Bottom of the lowest band, from local energies, in a monoclinic lattice with space group P2₁

A particle in the infinite continuum has H = −∇² + V, where

V = C₁ − C₂ + C₃ + C₄
C₁ = cos x
C₂ = cos z
C₃ = sin x sin y
C₄ = cos y sin z

The coordinates are the phases bᵢ·r of the cell's reciprocal basis, so ∇² = ∂x² + 0.5∂x∂z + 1.25∂y² + 1.5∂z², with energies in units of ħ²b₁²/2m. Reciprocal vectors G = (h, j, l) have integer entries, and |G|² = h² + 0.5hl + 1.25j² + 1.5l². Bound the least energy E₀, which is measured from V's mean.

Bounds are rounded outwards (lower ones down, upper ones up). Percentages come from the printed numbers.

Term by term V ≥ −(1×1 + 1×1 + 1×1 + 1×1) = −4, and subdividing the cell proves V ≥ v = −2.45. To improve on E₀ ≥ −2.45, write H = (∇ + ∇S)†·(∇ + ∇S) + ε, with S real and periodic. Here ε = V + ∇²S − |∇S|² is the local energy of exp(−S). The first term is nonnegative and annihilates exp(−S), so min ε ≤ E₀ ≤ max ε (Barta).

Build S from C₁, C₂, C₃ and C₄. Each symmetrized wave C below has −∇²C = tC, so its coefficient in ∇Cᵢ·∇Cⱼ is that in CᵢCⱼ times (tᵢ + tⱼ − t)/2.

wave | t | size at most
C₁ | 1 | 1
C₂ | 1.5 | 1
C₃ | 2.25 | 1
C₄ | 2.75 | 1
C₅ = cos(x − z) | 2 | 1
C₆ = cos(x + z) | 3 | 1
C₇ = sin(x − z) sin y | 3.25 | 1
C₈ = sin(x − z) cos y | 3.25 | 1
C₉ = cos 2x | 4 | 1
C₁₀ = sin(x + z) sin y | 4.25 | 1
C₁₁ = sin(x + z) cos y | 4.25 | 1
C₁₂ = cos 2y | 5 | 1
C₁₃ = sin 2x sin y | 5.25 | 1
C₁₄ = cos 2z | 6 | 1
C₁₅ = cos(x − z) sin 2y | 7 | 1
C₁₆ = cos y sin 2z | 7.25 | 1
C₁₇ = cos(x + z) sin 2y | 8 | 1
C₁₈ = cos 2x cos 2y | 9 | 1
C₁₉ = cos 2y cos 2z | 11 | 1

C₁² = 1/2 + (1/2) C₉, so |∇C₁|² = 1/2 − (1/2) C₉
C₁C₂ = (1/2) C₅ + (1/2) C₆, so ∇C₁·∇C₂ = (1/8) C₅ − (1/8) C₆
C₁C₃ = (1/2) C₁₃, so ∇C₁·∇C₃ = −(1/2) C₁₃
C₁C₄ = −(1/2) C₈ + (1/2) C₁₁, so ∇C₁·∇C₄ = −(1/8) C₈ − (1/8) C₁₁
C₂² = 1/2 + (1/2) C₁₄, so |∇C₂|² = 3/4 − (3/4) C₁₄
C₂C₃ = (1/2) C₇ + (1/2) C₁₀, so ∇C₂·∇C₃ = (1/8) C₇ − (1/8) C₁₀
C₂C₄ = (1/2) C₁₆, so ∇C₂·∇C₄ = −(3/4) C₁₆
C₃² = 1/4 − (1/4) C₉ − (1/4) C₁₂ + (1/4) C₁₈, so |∇C₃|² = 9/16 − (1/16) C₉ + (1/16) C₁₂ − (9/16) C₁₈
C₃C₄ = (1/4) C₁₅ − (1/4) C₁₇, so ∇C₃·∇C₄ = −(1/4) C₁₅ + (3/8) C₁₇
C₄² = 1/4 + (1/4) C₁₂ − (1/4) C₁₄ − (1/4) C₁₉, so |∇C₄|² = 11/16 + (1/16) C₁₂ + (1/16) C₁₄ + (11/16) C₁₉

For S = s₁C₁ + s₂C₂ + s₃C₃ + s₄C₄, ε has mean −0.5 s₁² − 0.75 s₂² − 0.5625 s₃² − 0.6875 s₄², and its terms include C₁ times 1 − s₁, C₂ times −1 − 1.5 s₂, C₃ times 1 − 2.25 s₃ and C₄ times 1 − 2.75 s₄.

The coefficients 1, −2/3, 4/9 and 4/11 would make ∇²S cancel V. Tuned for a term-by-term estimate, S = 0.13 C₁ − 0.23 C₂ + 0.44 C₃ + 0.36 C₄ gives
ε = −0.246125 + 0.87 C₁ − 0.655 C₂ + 0.01 C₃ + 0.01 C₄ + 0.007475 C₅ − 0.007475 C₆ + 0.0253 C₇ + 0.0117 C₈ + 0.02055 C₉ − 0.0253 C₁₀ + 0.0117 C₁₁ − 0.0202 C₁₂ + 0.0572 C₁₃ + 0.031575 C₁₄ + 0.0792 C₁₅ − 0.1242 C₁₆ − 0.1188 C₁₇ + 0.1089 C₁₈ − 0.0891 C₁₉.
The waves add up to at most 2.2837 in size, so E₀ ≥ −2.530, which is no better than v.

Tuned for the true minimum, S = 0.47 C₁ − 0.38 C₂ + 0.29 C₃ + 0.25 C₄ gives
ε = −0.309025 + 0.53 C₁ − 0.43 C₂ + 0.3475 C₃ + 0.3125 C₄ + 0.04465 C₅ − 0.04465 C₆ + 0.02755 C₇ + 0.029375 C₈ + 0.11570625 C₉ − 0.02755 C₁₀ + 0.029375 C₁₁ − 0.0091625 C₁₂ + 0.1363 C₁₃ + 0.10439375 C₁₄ + 0.03625 C₁₅ − 0.1425 C₁₆ − 0.054375 C₁₇ + 0.04730625 C₁₈ − 0.04296875 C₁₉.
Subdivision proves −1.153 ≤ ε ≤ 1.07 everywhere.

Since min ε is concave in S, it can be maximized numerically, and then proved by subdivision. The listed waves join S in order of their terms' sizes in the last ε above. The shortfall is measured from the upper end of −0.8156 ≤ E₀ ≤ −0.8155, which Ritz's method and a Schur complement give in 470 fully symmetric functions (the ground state is positive, so it has that symmetry).

waves in S | rounded coefficients of C₁, C₂, C₃, C₄ | E₀ ≥ | relative shortfall | time
C₁, C₂, C₃ and C₄ | 0.47, −0.38, 0.29, 0.25 | −1.153 | 41% | 0.1 s
+ C₁₃, C₁₆ | 0.49, −0.39, 0.34, 0.29 | −1.119 | 37% | 0.1 s
+ C₉, C₁₄, C₁₇ | 0.64, −0.50, 0.34, 0.29 | −1.015 | 24% | 0.2 s
+ C₅, C₆, C₁₅, C₁₈, C₁₉ | 0.66, −0.50, 0.37, 0.32 | −0.944 | 16% | 0.3 s
+ C₇, C₈, C₁₀, C₁₁, C₁₂ | 0.67, −0.51, 0.37, 0.31 | −0.901 | 10% | 1.4 s
+ 19 more from the previous row's ε | 0.72, −0.54, 0.38, 0.32 | −0.860 | 5.5% | 0.8 s

The dual of the first row minimizes the energy over densities subject only to the uncertainty relation ⟨−∇²⟩ ≥ (1/4) ⟨C₁⟩²/⟨1/2 − (1/2) C₉⟩ and those for other mixtures of C₁, C₂, C₃ and C₄. These means are uncertified:

mean of | relaxed density | ground state
C₁ | −0.63 | −0.58
C₂ | 0.57 | 0.48
C₃ | −0.20 | −0.15
C₄ | −0.21 | −0.14
−∇² | 0.44 | 0.54

Second-order perturbation theory gives −1²×(1/2)/1 − 1²×(1/2)/1.5 − 1²×(1/4)/2.25 − 1²×(1/4)/2.75 ≈ −1.035, which is provably too low, by about 27% of |E₀|.